Two strictly correlated electrons in a double dot

In the continuous plane, the density ρ is a sum of normalized Gaussians ∝ exp(−a|r − R|²) with centres R on the z axis: weight 1.25 with a = 1 at z = 0 and weight 0.75 with a = 4 at z = 3. At distance d the two electrons repel with 1/d. V is the least mean repulsion of any plan, a joint distribution of their positions with density ρ.

Bounds on V are rounded outwards (lower ones down, upper ones up). Percentages come from the printed numbers.

Let s be the distance from the z axis. Each electron has ⟨z⟩ = 1.125, a variance of 2.47 in z, and ⟨s²⟩ = 0.359. The mean d² is at most 4(2.47 + 0.359), which would need a fixed centre of mass. As 1/d is falling and convex in d², V ≥ 0.297, which misses by 10% of V (in percentages, the best upper bound below stands for V). Independent electrons would repel by 1.01 (uncertified).

Putting them on opposite sides of the axis keeps ρ and maximizes d² = (z − z′)² + (s + s′)², which leaves a transport problem in the half-plane of (z, s). On a mesh, a plan that pairs cells gives an upper bound. A bilinear Kantorovich potential with u(r) + u(r′) ≤ 1/d everywhere gives V ≥ ∫ρu. Both allow for the curvature of 1/d, at most 2/d³, inside the cells, and for the density beyond the mesh.
cells | V ≥ | V ≤ | gap/V | time
18×6 | 0.3104 | 0.3346 | 7.3% | 0.2 s
30×10 | 0.3260 | 0.3320 | 1.8% | 0.5 s
48×16 | 0.32946 | 0.33125 | 0.54% | 3 s
72×24 | 0.33026 | 0.33098 | 0.22% | 27 s
108×36 | 0.33054 | 0.33086 | 0.097% | 340 s

Moving the dots, with their shapes fixed (72×24 cells):
centres | V ≥ | V ≤
0, 0.75 | 0.6329 | 0.6355
0, 1.5 | 0.4980 | 0.4996
0, 4.5 | 0.2561 | 0.2567

The rest is uncertified, from the finest mesh. For an electron at a given z, the table has the density per unit length, the mean number to its left, its partner's mean position and distance, u on and off the axis, and half the Hartree potential on the axis, which an independent partner would give. Only the potentials' slopes are comparable.
z | per length | number to the left | partner's z | distance | u, s = 0 | u, s = 0.5 | ½v_H
−1 | 0.26 | 0.10 | 1.8 | 3.0 | 0.165 | 0.159 | 0.81
−0.5 | 0.55 | 0.30 | 2.4 | 3.2 | 0.208 | 0.203 | 1.09
0 | 0.71 | 0.62 | 2.7 | 3.1 | 0.255 | 0.248 | 1.23
0.5 | 0.55 | 0.95 | 2.4 | 2.9 | 0.307 | 0.297 | 1.13
1 | 0.26 | 1.15 | −0.9 | 2.5 | 0.302 | 0.275 | 0.91
1.5 | 0.07 | 1.23 | −0.8 | 2.7 | 0.226 | 0.210 | 0.74
2 | 0.03 | 1.25 | −0.8 | 3.1 | 0.167 | 0.155 | 0.75
2.5 | 0.31 | 1.31 | −0.7 | 3.3 | 0.121 | 0.111 | 1.12
3 | 0.85 | 1.62 | −0.1 | 3.2 | 0.077 | 0.067 | 1.54
3.5 | 0.31 | 1.94 | 0.5 | 3.1 | 0.026 | 0.018 | 1.04

The plan has a correlation coefficient of −0.64 along the axis and −0.85 across it. Its mean d² is 9.4333, against the limit of 11.3, and d has mean 3.0565 and spread 0.30. With 1.23 electrons below z = 1.5, both lie on one side of it with probability 0.23; the least possible is 0.23, and independence gives 0.53.